A moment bootstrap for the attractive Hubbard model on the honeycomb bilayer at n = 1

Spin-½ electrons move on an infinite two-dimensional lattice with sites A, B, C and D in each cell. Each cell's bonds, with the far end's cell offset in brackets, are of two types:
  α: A–B, C–D, B–A(1,0), D–C(1,0), B–A(0,1), D–C(0,1)
  β (between the layers): A–C, B–D
Each site has four bonds.

  H = −Σ_bonds t T_ij + Σ_sites (U/2) q_i²,

with T_ij = Σ_σ (c†_iσ c_jσ + h.c.) and q_i = n_i − 1. Here t = 1 and U = −6. There is n = 1 electron per site, and e is the ground-state energy per site. Which families of operators raise the lower bound on e most?

Bounds on e are rounded outwards (lower ones down, upper ones up). Gaps and percentages come from the rounded bounds.

For any operators O_a, the matrix ⟨O_a† O_b⟩ is positive semidefinite. The expectation values (moments) of a ground state averaged over the symmetries of H, particle–hole included, obey this. So the least energy of all symmetric moments that do, and that have the given density, is a lower bound, which a sum of squares certifies. Sites are named by position, so B10 is site B of cell (1,0). The equation of motion
  [c↑(A11), H] = −[c↑(B01) + c↑(B10) + c↑(B11) + c↑(C11)] − 6(n↓(A11) − ½) c↑(A11)
suggests which O to try.

Positive density matrices on single bonds, kept throughout, give e ≥ −5.7721. At that optimum the amplitudes g = ⟨c†_i↑ c_j↑⟩ around a site have Σg² = 4 × 0.4682² ≈ 0.877, above Pauli's limit ⟨n↑⟩(1 − ⟨n↑⟩) = 0.500 × 0.500 ≈ 0.250. Operators are taken from windows: those of radius 0 to 2, counted in bonds, around the sites A00 B00 C00 D00 A01 hold 5, 14 and 31 sites. Taking as O every c_i and c†_i in the largest window gives −4.5411. That optimum has Σg² = 3 × 0.215² + 0.199² ≈ 0.178. The site is empty, spin up, spin down or doubly occupied with probabilities 0.476, 0.024, 0.024 and 0.476, for which Cauchy–Schwarz allows 0.024(√0.476 + √0.476)² ≈ 0.046, so no state has these moments. Adding b_iσ = (2n_i,−σ − 1)c_iσ gives −3.8746. With windows of radius 0, 1 and 2 this bound is −4.2770, −3.8984 and −3.8746.

Upper bounds come from trial states. Uncorrelated sites, filled at random so as to minimize just the on-site terms, have energy −3. A Hartree–Fock state (densities that differ by up to 1.64 on equivalent sites) gives e ≤ −3.5991. Separate strips holding 7/8 of the bonds, in matrix-product states of bond dimension 120, give e ≤ −3.5880. A gap is the distance from a lower bound to −3.5991, relative to the energy −3 + 3.5991 = 0.5991 gained over the uncorrelated sites.

Each round now tries every remaining family and keeps the best. One-site operators fill the window of radius 2, and the others that of radius 1, which has 18 bonds. Here a pair i, j is a bond; a triple i, j, k is any three connected sites; l is two bonds from i; S is the spin. Adjoints and all spin components are included. The 4-site ρ is the density matrix of the sites A00 B00 C00 D00. A ground state also has ⟨[H, O]⟩ = 0, which is tried for number-conserving O of low degree whose equation needs no new moments. Trials above a size limit were skipped. Each entry is the rise of the rounded lower bound, in percent of the distance 0.2755 from −3.8746 to the upper bound, and 0 stands for anything under 0.05.
family | new moments at first | round 1 | round 2 | round 3 | round 4 | round 5 | round 6
{n_i, n_i², S_i, c†_i c_j} | 186 | 0 | 0 | 0 | 0 | 0.3 | 0.1
{c_i c_i, c_i c_j} | 69 | 0 | 0 | 0 | 0 | 0.2 | 0
q_i c_j | 100 | 9.8 | 4.5 | 1.2 | kept | kept | kept
S_i c_j | 134 | 14.2 | kept | kept | kept | kept | kept
c†_i c_j c_j | 99 | 5.0 | 0.7 | 0.5 | 12.1 | kept | kept
{c†_i b_j, b†_i b_j} | 367 | 0 | 0 | 0 | 0 | 0 | 0
S_i b_j | 134 | 11.0 | 8.9 | kept | kept | kept | kept
q_i b_j | 100 | 8.2 | 2.3 | 1.1 | 5.0 | 3.8 | kept
q_i q_j c_k | 720 | 0 | 0 | 0 | not tried | not tried | not tried
c†_i c_l | 237 | 0 | 0 | 0 | 0 | 0.6 | 0
S_i S_l | 168 | 0 | 0 | 0 | 0 | 0 | 0
4-site ρ | 160 | 0 | 0 | 0.1 | 0.3 | 1.5 | 0.8
⟨[H, O]⟩ = 0 | 0 | 0 | 0 | 0 | 0 | 1.3 | 1.1
Once q_i c_j is in, the gain from c†_i c_j c_j grows from 0.5% to 12.1%. Once q_i c_j is in, the gain from q_i b_j grows from 1.1% to 5.0%. Most of what q_i b_j offered in round 1 is also supplied by S_i c_j.

In the ladder each row adds to those above it. The last columns are some uncertified means at one optimum. Sums and limits use their unrounded values.
added | moments | largest matrix | seconds for this solve alone | lower bound | gap | q_i² | T_ij on α | T_ij on β | S_i·S_j on α | S_i·S_j on β | Σg² | its Cauchy–Schwarz limit
bonds only | 13 | 4 | <0.1 | −5.7721 | 363% | 0.676 | 1.873 | 1.873 | −0.243 | −0.243 | 0.877 | 0.219
c_i | 23 | 31 | <0.1 | −4.5411 | 157% | 0.952 | 0.858 | 0.797 | −0.036 | −0.034 | 0.178 | 0.046
b_i | 46 | 62 | <0.1 | −3.8746 | 46% | 0.847 | 0.705 | 0.551 | −0.058 | −0.048 | 0.112 | 0.129
S_i c_j | 180 | 98 | 0.3 | −3.8355 | 39% | 0.827 | 0.710 | 0.582 | −0.026 | −0.016 | 0.116 | 0.143
S_i b_j | 415 | 134 | 0.9 | −3.8111 | 35% | 0.823 | 0.713 | 0.544 | −0.032 | −0.019 | 0.114 | 0.146
q_i c_j | 621 | 170 | 2 | −3.8079 | 35% | 0.823 | 0.710 | 0.547 | −0.031 | −0.020 | 0.113 | 0.146
c†_i c_j c_j | 880 | 206 | 3 | −3.7747 | 29% | 0.821 | 0.704 | 0.514 | −0.032 | −0.019 | 0.109 | 0.147
q_i b_j | 1183 | 242 | 4 | −3.7641 | 28% | 0.815 | 0.709 | 0.514 | −0.032 | −0.019 | 0.111 | 0.151
⟨[H, O]⟩ = 0 | 1183 | 242 | 5 | −3.7611 | 27% | 0.810 | 0.716 | 0.513 | −0.033 | −0.020 | 0.113 | 0.154
A spin with four neighbours has Σ_j S_i·S_j ≥ −1.5. In the row 'c_i', a site holds a spin with probability 0.048, which allows −0.072, yet the sum is −0.142. The later rows respect this to 0.01.

From the bound −3.7611 after round 6, leaving out c_i costs 0.2194; b_i costs 0.1515; q_i c_j costs 0.0403; c†_i c_j c_j costs 0.0331; q_i b_j costs 0.0099; S_i c_j costs 0.0098; ⟨[H, O]⟩ = 0 costs 0.0030; S_i b_j costs 0.0027.

The gap 0.1620 of the best bound splits among the terms of H by the difference of their uncertified means:
term | coefficient per site | mean in the bound | in the best trial state | part of the gap
q_i² | −3 | 0.8103 | 0.8374 | −0.081
T_ij on α bonds | −1.5 | 0.7159 | 0.5584 | 0.236
T_ij on β bonds | −0.5 | 0.5127 | 0.4984 | 0.007

Result: −3.7611 ≤ e ≤ −3.5991, a gap of 27%.